Temple and Schur bounds for V₄ as a square with coupled diagonals

All 4 sites are V⁴⁺ (s = 1/2). H = Σ J Sᵢ·Sⱼ over 6 bonds (model values, cm⁻¹):
J = 60 on 2–4
J = 50 on 1–3
J = 22 on 1–4
J = 20 on 1–2, 2–3, 3–4
Bound E(S), the lowest energy of total spin S, and find the ground state's spin.

Bounds are rounded outwards (lower ones down, upper ones up), and the terms of Schur's sum are rounded up. Errors and differences come from the printed numbers.

With S(…) summing spins, H is H₀ = 50 S₁·S₃ + 60 S₂·S₄ + 20 S(1,3)·S(2,4) plus V = 2 S₁·S₄. If S(1,3) and S(2,4) have spins a and b, H₀ has Kambe's levels ε = 15 a(a+1) + 20 b(b+1) + 10 S(S+1) − 82.5. Also 2 S₁·S₄ ≥ −2×(1/2)×(1/2 + 1) = −1.5.

By Weyl, a sector's nth level is at least its nth ε − 1.5; ρ is this bound for n = 2. Its first Kambe state has ⟨H⟩ = η ≥ E, where each bond of V adds J × projection factors × the dot product of the groups it joins. V's squared elements w to other states follow from 6j symbols, and only nonzero ones are listed. Temple gives E ≥ η − Σw/(ρ − η) if η < ρ. The Schur complement gives E ≥ L if L < ρ and Σ w/(ε − 1.5 − L) ≤ η − L.

S = 1, 3 multiplets: (a, b) = (1, 0) at ε = −32.5, (0, 1) at −22.5, (1, 1) at 7.5.
  η = −32.5 + 0 = −32.5, and ρ = −24.
  To (0, 1) at −22.5: w = 2²×1/16 = 0.25
  To (1, 1) at 7.5: w = 2²×1/8 = 0.5
  Temple: E ≥ −32.5 − 0.75/8.5 ≥ −32.5883.
  Schur: L = −32.5423 works, as 0.25/8.5423 + 0.5/38.5423 ≤ 0.02927 + 0.01298 = 0.04225 ≤ 0.0423.

S = 0, 2 multiplets: (a, b) = (0, 0) at ε = −82.5, (1, 1) at −12.5.
  η = −82.5 + 0 = −82.5, and ρ = −14.
  To (1, 1) at −12.5: w = 2²×3/16 = 0.75
  Temple: E ≥ −82.5 − 0.75/68.5 ≥ −82.5110.
  Schur: L = −82.511 works, as 0.75/68.511 ≤ 0.01095 ≤ 0.011.

Diagonalization certifies −32.53886 ≤ E(1) ≤ −32.53885. Errors from that upper end, relative to η − E ≈ −32.5 + 32.53885 = 0.03885, with Schur and Ritz keeping the lowest Kambe states exactly:
  Weyl: ≥ −34 (3761%)
  Temple: ≥ −32.5883 (127%)
  1 state: ≥ −32.5423 (8.9%), ≤ −32.5 (100%)
  2 states: ≥ −32.53922 (0.95%), ≤ −32.5249 (36%)

For other spins Weyl gives E(2) ≥ 46 from (1, 1). So S = 0 is lowest, by between −32.53886 + 82.5 = 49.96114 and −32.53885 + 82.511 = 49.97215 cm⁻¹.